Borromean windows of ABCD and its parts, in Morse wells

Particles move in the three-dimensional continuum at zero total momentum, with H = Σkᵢpᵢ² + gΣxᵢⱼ v(rᵢⱼ), p = −i∇ and v(r) = 2 exp(−2r) − exp(−r). Here k = ħ²/2m is 1/10 for A, 1/3 for B, 1/3 for C and 1 for D, and x is 1 for AB, 0.85 for AC, 2.5 for AD, 0 for BC, 3.1 for BD and 2.5 for CD. For ABC, ABD, ACD, BCD and ABCD, numbered as written, bound the critical g above which H has negative spectrum. Which can be bound while none of their parts is?

Bounds are rounded outwards (lower ones down, upper ones up), which can only narrow a proved window. The table's ratios come from the printed bounds, and are also rounded outwards.

Counting nodes at zero energy shows that p² + gv first binds at g₀ ∈ [2.3818, 2.3819]. So a pair binds at g₀(kᵢ + kⱼ)/x, which is in [1.032, 1.033] for AB, [1.214, 1.215] for AC, [1.047, 1.049] for AD, [1.024, 1.025] for BD and [1.270, 1.271] for CD.
If the kinetic energy T is at least Σaᵢⱼpᵢⱼ², with each pᵢⱼ conjugate to rᵢⱼ, then H ≥ 0 for g ≤ g₀ min(a/x). The naive shares (kᵢ + kⱼ)/(number of bodies − 1) drop each pair's overall motion, and Hall and Post's (kᵢ + kⱼ)(mᵢ + mⱼ)/Σm do not. Better still, take a simplex with squared edges Dᵢⱼ, put (Dⱼₗ − Dᵢₗ)/2Dᵢⱼ of each spectator's pₗ into pᵢⱼ, match T whenever pᵢ = −pⱼ and the rest vanish, and tune D until a is nearly proportional to x. Shares and their equations are exact rationals, used unrounded, and decimals of a/x are rounded down. In the other direction, a trial state has negative energy above g = ⟨T⟩/⟨−Σxv⟩.

ABC. For AB and AC, the naive a/x = (0.2166, 0.2549) gives 0.515, and Hall and Post's (0.3520, 0.4142) gives 0.838. Better, C's motion relative to AB has the kinetic coefficient 16/39, which its own pairs can share, and that holds them unbound up to g₀ × (16/39)/0.85 ≥ 1.149. So AB's bound, 1.032, applies to ABC too.

ABD. For AB, AD and BD, the naive a/x = (0.2166, 0.2200, 0.2150) gives 0.512, and Hall and Post's (0.4023, 0.3457, 0.1228) gives only 0.292. Edges D₁₂ = 30, D₁₃ = 45 and D₂₃ = 51 give p₁₂ = (p₁ − p₂)/2 + (1/10)p₃, p₁₃ = (p₁ − p₃)/2 + (7/30)p₂ and p₂₃ = (p₂ − p₃)/2 + (5/34)p₁. Matching needs
a₁₂ + 0.0711 a₁₃ + 0.1246 a₂₃ ≈ 0.4333
(4/25) a₁₂ + a₁₃ + 0.4187 a₂₃ ≈ 1.1
(9/25) a₁₂ + 0.5378 a₁₃ + a₂₃ ≈ 1.333
so T ≈ 0.2768 p₁₂² + 0.6959 p₁₃² + 0.8595 p₂₃². Now a/x ≥ (0.2767, 0.2783, 0.2772), and nothing binds up to 0.659.

ACD. For AC, AD and CD, the naive a/x = (0.2549, 0.2200, 4/15) gives 0.523, and Hall and Post's (0.4733, 0.3457, 0.1523) gives only 0.362. Edges D₁₂ = 19, D₁₃ = 26 and D₂₃ = 32 give p₁₂ = (p₁ − p₂)/2 + (3/19)p₃, p₁₃ = (p₁ − p₃)/2 + (1/4)p₂ and p₂₃ = (p₂ − p₃)/2 + (7/64)p₁. Matching needs
a₁₂ + (1/16) a₁₃ + 0.1526 a₂₃ ≈ 0.4333
0.1170 a₁₂ + a₁₃ + 0.3713 a₂₃ ≈ 1.1
0.4328 a₁₂ + (9/16) a₁₃ + a₂₃ ≈ 1.333
so T ≈ 0.2656 p₁₂² + 0.7793 p₁₃² + 0.7800 p₂₃². Now a/x ≥ (0.3124, 0.3117, 0.3120), and nothing binds up to 0.742.

BCD. For BD and CD, the naive a/x = (0.2150, 4/15) gives 0.512, and Hall and Post's (0.2457, 0.3047) gives 0.585. Edges D₁₂ = 35, D₁₃ = 24 and D₂₃ = 37 give p₁₂ = (p₁ − p₂)/2 + (13/70)p₃, p₁₃ = (p₁ − p₃)/2 + (1/24)p₂ and p₂₃ = (p₂ − p₃)/2 − (11/74)p₁. Matching needs
a₁₂ + 0.2101 a₁₃ + 0.4207 a₂₃ ≈ 0.6667
0.0988 a₁₂ + a₁₃ + 0.1234 a₂₃ ≈ 1.333
0.4702 a₁₂ + 0.2934 a₁₃ + a₂₃ ≈ 1.333
so T ≈ 0.0007899 p₁₂² + 1.213 p₁₃² + 0.9772 p₂₃². Now a/x ≥ (0.3911, 0.3908), and nothing binds up to 0.930.

ABCD. For AB, AC, AD, BD and CD, the naive a/x = (0.1444, 0.1699, 0.1466, 0.1433, 8/45) gives 0.341, and Hall and Post's (0.3313, 0.3898, 0.2847, 0.1012, 0.1254) gives only 0.241. Edges D₁₂ = 75, D₁₃ = 101, D₁₄ = 98, D₂₃ = 141, D₂₄ = 120 and D₃₄ = 150 give p₁₂ = (p₁ − p₂)/2 + (4/15)p₃ + (11/75)p₄, p₁₃ = (p₁ − p₃)/2 + (33/101)p₂ + (26/101)p₄, p₁₄ = (p₁ − p₄)/2 + (45/196)p₂ + (1/4)p₃, p₂₃ = (p₂ − p₃)/2 + (13/141)p₁ + (5/47)p₄, p₂₄ = (p₂ − p₄)/2 + (23/240)p₁ + (3/80)p₃ and p₃₄ = (p₃ − p₄)/2 − (1/100)p₁ − (7/100)p₂. Matching needs
a₁₂ + 0.0300 a₁₃ + 0.0731 a₁₄ + 0.1663 a₂₃ + 0.1634 a₂₄ + 0.0036 a₃₄ ≈ 0.4333
0.0544 a₁₂ + a₁₃ + (1/16) a₁₄ + 0.3507 a₂₃ + 0.0034 a₂₄ + 0.2601 a₃₄ ≈ 0.4333
0.1248 a₁₂ + 0.0588 a₁₃ + a₁₄ + 0.00020 a₂₃ + 0.3550 a₂₄ + 0.2401 a₃₄ ≈ 1.1
0.5878 a₁₂ + 0.6835 a₁₃ + 0.00042 a₁₄ + a₂₃ + 0.2139 a₂₄ + 0.3249 a₃₄ ≈ 0.6667
0.4182 a₁₂ + 0.0048 a₁₃ + 0.5323 a₁₄ + 0.1549 a₂₃ + a₂₄ + 0.1849 a₃₄ ≈ 1.333
0.0144 a₁₂ + 0.5737 a₁₃ + (9/16) a₁₄ + 0.3677 a₂₃ + 0.2889 a₂₄ + a₃₄ ≈ 1.333
so T ≈ 0.2515 p₁₂² + 0.2133 p₁₃² + 0.6301 p₁₄² + 0.003033 p₂₃² + 0.7752 p₂₄² + 0.6279 p₃₄². Now a/x ≥ (0.2514, 0.2508, 0.2520, 0.2500, 0.2511), and nothing binds up to 0.595.

Sums of correlated Gaussians (their number and time in brackets) give upper bounds. A cluster also has negative spectrum once any part of it does, which gives the better upper bound 1.033 for ABC (from AB) and 1.025 for BCD (from BD). The last column is the critical g relative to the g at which one of the cluster's pairs first binds, so it is at most 1.
cluster | critical g ≥ | ≤, small basis | ≤, large basis | ratio
ABC | 1.032 | 1.051 (8, 0.07 s) | 1.036 (32, 0.5 s) | [0.999, 1.000]
ABD | 0.659 | 0.801 (8, 0.09 s) | 0.791 (32, 0.6 s) | [0.642, 0.773]
ACD | 0.742 | 0.899 (8, 0.08 s) | 0.888 (32, 0.7 s) | [0.707, 0.849]
BCD | 0.930 | 1.069 (8, 0.08 s) | 1.027 (32, 0.8 s) | [0.907, 1.000]
ABCD | 0.595 | 0.759 (10, 0.2 s) | 0.748 (48, 2.8 s) | [0.580, 0.731]
ABC has exactly the critical g of AB, and so no window. ABD is bound with no bound part for 0.791 < g ≤ 1.024. ACD is bound with no bound part for 0.888 < g ≤ 1.047. For BCD no window below the pair's 1.024 is proved. ABCD has negative spectrum before any pair does, but ABD is only excluded up to 0.659, so which of them binds first is undecided.